A ring of 23 squares around 1/6 of a flux quantum

A · · B · ·
C D E F G ·
H I J ○ K ·
L ○ ○ ○ M N
O P Q ○ R ·
S T U V W ·

A flux f = 1/6 threads the hole ○, and the lettered unit squares are field-free, with Neumann walls. Bound the lowest eigenvalue λ₁ of the continuum magnetic Laplacian.

Bounds, including those on the difference between two levels, are rounded outwards (lower ones down, upper ones up). Gaps and that difference come from the printed bounds.

For an upper bound, let ψ have constant modulus, and let its phase change only across the strips from the hole to the outside: K, L, R and V of length 1; BF, DI, EJ, MN, PT and QU of length 2; HIJ and OPQ of length 3. They cross at right angles in I, J, P and Q, and add like resistors, to Σ1/length = 23/3, so λ₁ ≤ (π/3)²/(23×23/3) ≤ 0.00622.

From below, split ψ into its means on the squares and a remainder, which costs at least π². That gives 1/λ₁ ≤ 1/a + 1/π², where a is the lowest level of the squares' graph Laplacian, with the phase π/3 on UV. Less 0.0037, that matrix has these Gaussian pivots:

square | neighbours | diagonal | pivot
A | C | 0.9963 | 0.996
B | F | 0.9963 | 0.996
C | A D H | 2.9963 | 1.993
D | C E I | 2.9963 | 2.494
E | D F J | 2.9963 | 2.595
F | B E G | 2.9963 | 1.607
G | F K | 1.9963 | 1.374
H | C I L | 2.9963 | 2.372
I | D H J | 2.9963 | 1.861
J | E I | 1.9963 | 0.615
K | G M | 1.9963 | 1.173
L | H O | 1.9963 | 1.136
M | K N R | 2.9963 | 2.120
N | M | 0.9963 | 0.525
O | L P S | 2.9963 | 2.097
P | O Q T | 2.9963 | 2.519
Q | P U | 1.9963 | 1.599
R | M W | 1.9963 | 1.091
S | O T | 1.9963 | 1.401
T | P S U | 2.9963 | 1.406
U | Q T V | 2.9963 | 1.056
V | U W | 1.9963 | 1.049
W | R V | 1.9963 | 0.00019

All 23 are positive, so a > 0.0037 and λ₁ ≥ 0.00369. On Crouzeix–Raviart triangles of diameter h:

h | edges | Liu's bound | linear Ritz | gap/Ritz | time
1 | 157 | 0.00401 | 0.00500 | 20% | 20 ms
1/2 | 590 | 0.00426 | 0.00466 | 8.6% | 50 ms
1/4 | 2284 | 0.00437 | 0.00453 | 3.5% | 90 ms
1/8 | 8984 | 0.004417 | 0.004481 | 1.4% | 0.4 s

Given Liu's bound on a higher level, Lehmann–Goerisch with quartic elements encloses two.

f | graph bound | given | λ₁ | λ₂ | strips' bound
1/10 | 0.00132 | λ₃ ≥ 0.184 | 0.001605 to 0.001607 | 0.1249 to 0.1250 | 3π²/13225 ≤ 0.00224
1/6 | 0.00369 | λ₃ ≥ 0.202 | 0.004448 to 0.004449 | 0.1093 to 0.1094 | π²/1587 ≤ 0.00622
1/5 | 0.00531 | λ₃ ≥ 0.21 | 0.006392 to 0.006393 | 0.1016 to 0.1017 | 12π²/13225 ≤ 0.00896
3/10 | 0.0117 | λ₃ ≥ 0.235 | 0.01422 to 0.01423 | 0.07966 to 0.07967 | 27π²/13225 ≤ 0.0202
2/5 | 0.0203 | λ₃ ≥ 0.255 | 0.02459 to 0.02460 | 0.06059 to 0.06060 | 48π²/13225 ≤ 0.0359
9/20 | 0.0247 | λ₃ ≥ 0.26 | 0.02988 to 0.02990 | 0.05309 to 0.05311 | 243π²/52900 ≤ 0.0454
1/2 | 0.0270 | λ₃ ≥ 0.262 | 0.03268 to 0.03269 | 0.04957 to 0.04958 | 3π²/529 ≤ 0.0560

At f = 1/2 they avoid crossing by 0.0168 to 0.0169, and the lower quartic state has these probabilities, in percent and uncertified:

8.1   ·   · 4.7   ·   ·
7.7 7.2 6.2 4.5 2.9   ·
7.3 7.2 6.7   ○ 1.4   ·
6.5   ○   ○   ○ 0.3 0.3
5.6 4.7 3.8   ○ 0.1   ·
5.1 4.5 3.2 1.5 0.5   ·